Temple and Schur bounds for Cu₄ as a butterfly

All 4 sites are Cu²⁺ (s = 1/2). H = Σ J Sᵢ·Sⱼ over 5 bonds (model values, cm⁻¹):
J = 80 on 1–3, 2–3
J = 60 on 1–4, 2–4
J = 26 on 1–2
Bound E(S), the lowest energy of total spin S, and find the ground state's spin.

Bounds are rounded outwards (lower ones down, upper ones up), and the terms of Schur's sum are rounded up. Errors and differences come from the printed numbers.

With S(…) summing spins, H is H₀ = 26 S₁·S₂ + 60 S(1,2)·S(3,4) plus V = 20 S₁·S₃ + 20 S₂·S₃. If S(1,2) and S(3,4) have spins a and b, H₀ has Kambe's levels ε = −17 a(a+1) − 30 b(b+1) + 30 S(S+1) − 19.5. Piece by piece,
  20 S₃·S(1,2) ≥ −20×(1/2)×(1 + 1) = −20
So V ≥ −20.

By Weyl, a sector's nth level is at least its nth ε − 20; ρ is this bound for n = 2. Its first Kambe state has ⟨H⟩ = η ≥ E, where each bond of V adds J × projection factors × the dot product of the groups it joins. V's squared elements w to other states follow from 6j symbols, and only nonzero ones are listed. Temple gives E ≥ η − Σw/(ρ − η) if η < ρ. The Schur complement gives E ≥ L if L < ρ and Σ w/(ε − 20 − L) ≤ η − L.

S = 1, 3 multiplets: (a, b) = (1, 1) at ε = −53.5, (0, 1) at −19.5, (1, 0) at 6.5.
  η = −53.5 + 20×(1/2)×(1/2)×(−1) + 20×(1/2)×(1/2)×(−1) = −63.5, and ρ = −39.5.
  To (1, 0) at 6.5: w = (20 + 20)²×1/8 = 200
  Temple: E ≥ −63.5 − 200/24 ≥ −71.84.
  Schur: L = −67.23 works, as 200/53.73 ≤ 3.723 ≤ 3.73.

S = 0, 2 multiplets: (a, b) = (1, 1) at ε = −113.5, (0, 0) at −19.5.
  η = −113.5 + 20×(1/2)×(1/2)×(−2) + 20×(1/2)×(1/2)×(−2) = −133.5, and ρ = −39.5.
  Every w vanishes, so E = η.

Diagonalization certifies −66.250 ≤ E(1) ≤ −66.249. Errors from that upper end, relative to η − E ≈ −63.5 + 66.249 = 2.749, with Schur and Ritz keeping the lowest Kambe states exactly:
  Weyl: ≥ −73.5 (264%)
  Temple: ≥ −71.84 (203%)
  1 to 2 states: ≥ −67.23 (36%), ≤ −63.5 (100%)
Second-order perturbation theory, −63.5 − 200/60 ≈ −66.83, is too low by 21% of η − E.

For other spins Weyl gives E(2) ≥ 46.5 from (1, 1). So S = 0 is lowest, by between −66.25 + 133.5 = 67.25 and −66.249 + 133.5 = 67.251 cm⁻¹.